The best order of 7 unequal ions on a ring

7 classical particles move on a circle of radius 1: 3 of kind A (charge q = 1), 1 of kind B (charge q = 3), 1 of kind C (charge q = 4), 1 of kind D (charge q = 6) and 1 of kind E (charge q = 9). A pair at chord distance r adds qq′/r. Find the order in the ground state, and enclose its energy E₀.

Bounds, including the cost of other orders, are rounded outwards (lower ones down, upper ones up), and the closest rival's energy down and its slack up. Percentages come from the printed bounds.

Clusters first. Each pair is best off diametrically opposite, which gives AA 3 × 0.5, AB 3 × 1.5, AC 3 × 2, AD 3 × 3, AE 3 × 4.5, BC 1 × 6, BD 1 × 9, BE 1 × 13.5, CD 1 × 12, CE 1 × 18, DE 1 × 27. So E₀ ≥ 120. The sum of a triple's three such pair energies has the minimum (certified as below) AAA 1.7321 (×1), AAB 3.9541 (×3), AAC 5.0318 (×3), AAD 7.1576 (×3), AAE 10.3045 (×3), ABC 10.6111 (×3), ABD 14.8952 (×3), ABE 21.2307 (×3), ACD 18.6650 (×3), ACE 26.5728 (×3), ADE 37.1401 (×3), BCD 30.9381 (×1), BCE 42.5034 (×1), BDE 56.0523 (×1), CDE 65.1329 (×1). Each pair lies in 5 triples, and dividing the total by 5 gives E₀ ≥ 132.60. The 35 clusters of 4, divided by 10, give 142.83. The 21 clusters of 5, divided by 10, give 151.83.

In a fixed cyclic order a pair's angle θ stays between 0 and 2π, and with r = 2 sin(θ/2) its energy has a second derivative of at least (1/8)qq′. Under shifts δ with Σqδ = 0, the pairs' Taylor terms ½ × (1/8)qq′(δ − δ′)² add up to (25/16)Σqδ², as Σq = 25. So trial angles with net torques G (per radian) bound their whole order by E ≥ E_trial − Σ (4/25)G²/q. Take ABDACAE at 0, 39, 104, 154, 196, 239, 300 degrees. For each later particle, a row gives the distance, the pair energy and the torque on that particle, each calculated from the angles.
A₁ | 0.668, 4.494, 6.345 | 1.576, 3.807, 1.487 | 1.949, 0.513, 0.059 | 1.981, 2.02, −0.142 | 1.741, 0.574, −0.163 | 1, 9, −7.794
B₂ | 1.075, 16.75, 13.146 | 1.687, 1.779, 0.567 | 1.96, 6.123, 0.623 | 1.97, 1.523, −0.134 | 1.521, 17.754, −7.582
D₃ | 0.845, 7.099, 7.612 | 1.439, 16.682, 8.055 | 1.848, 3.247, 0.673 | 1.981, 27.265, −1.916
A₄ | 0.717, 5.581, 7.269 | 1.351, 0.74, 0.404 | 1.913, 4.706, 0.719
C₅ | 0.733, 5.457, 6.927 | 1.576, 22.842, 8.923
A₆ | 1.015, 8.866, 7.526
particle | G | slack
A₁ | 0.208 | 0.0069
B₂ | −0.275 | 0.0040
D₃ | 0.209 | 0.0012
A₄ | −0.154 | 0.0038
C₅ | −0.045 | 8.1×10⁻⁵
A₆ | 0.181 | 0.0052
E₇ | −0.124 | 0.00027
The rows' pair energies sum to 20.408 + 43.929 + 54.293 + 11.027 + 28.299 + 8.866. The minimum for ABDACAE is therefore in [166.800, 166.822].

trial for ABDACAE | lower | upper | gap/E₀
equal spacing | 144 | 170 | 16%
equilibrium rounded to 5° | 166.37 | 166.87 | 0.30%
equilibrium rounded to 1° | 166.800 | 166.822 | 0.013%
equilibrium rounded to 0.1° | 166.81964 | 166.82038 | 0.00044%
Measured from the final upper bound, the cluster bounds leave 28%, 21%, 14% and 9.0%.

The closest rival, ABCADAE, taken at 0, 38.1, 93.6, 135.6, 185.3, 237.8, 300.1, has the torques −0.004, 0.06, −0.015, −0.021, 0.01, −0.01, −0.02, so it can't go below its energy less its slack, 166.8937 − 0.0003 = 166.8934. Certifying all 60 orders (up to rotation and reflection) at their equilibria, in interval arithmetic, took 0.06 s. The table has the lowest 14 and the highest two.
rank | order | spacings, each to the nearest degree | E, at least
1 | ABDACAE | 39, 65, 50, 42, 43, 61, 60 | 166.82031
2 | ABCADAE | 38, 55, 42, 50, 52, 62, 60 | 166.8937
3 | AADBCAE | 26, 49, 65, 56, 43, 61, 59 | 166.9069
4 | ABEACAD | 38, 77, 61, 43, 42, 50, 49 | 166.9203
5 | ABADCAE | 38, 37, 49, 71, 44, 61, 60 | 166.927
6 | ABCAEAD | 37, 55, 43, 61, 62, 52, 49 | 166.933
7 | AADCBAE | 26, 49, 71, 56, 38, 60, 59 | 166.965
8 | AADACBE | 26, 49, 50, 42, 57, 77, 59 | 166.996
9 | ABDAEAC | 36, 65, 53, 62, 61, 43, 41 | 167.025
10 | AACDBAE | 25, 41, 71, 65, 39, 60, 59 | 167.032
11 | AACBDAE | 25, 40, 56, 65, 53, 62, 58 | 167.056
12 | ABADACE | 38, 37, 49, 50, 43, 84, 60 | 167.070
13 | ABEADAC | 37, 77, 62, 52, 50, 42, 41 | 167.088
14 | ABACDAE | 38, 36, 41, 71, 53, 62, 60 | 167.099
59 | AAABEDC | 23, 22, 34, 76, 95, 71, 39 | 168.38
60 | AAABDEC | 23, 22, 34, 64, 95, 83, 39 | 168.47
The first equilibrium's energy is at most 166.82032. So 166.82031 ≤ E₀ ≤ 166.82032, and the ground state is ABDACAE. Any inequivalent order costs at least 0.073 more, about 0.044% of E₀.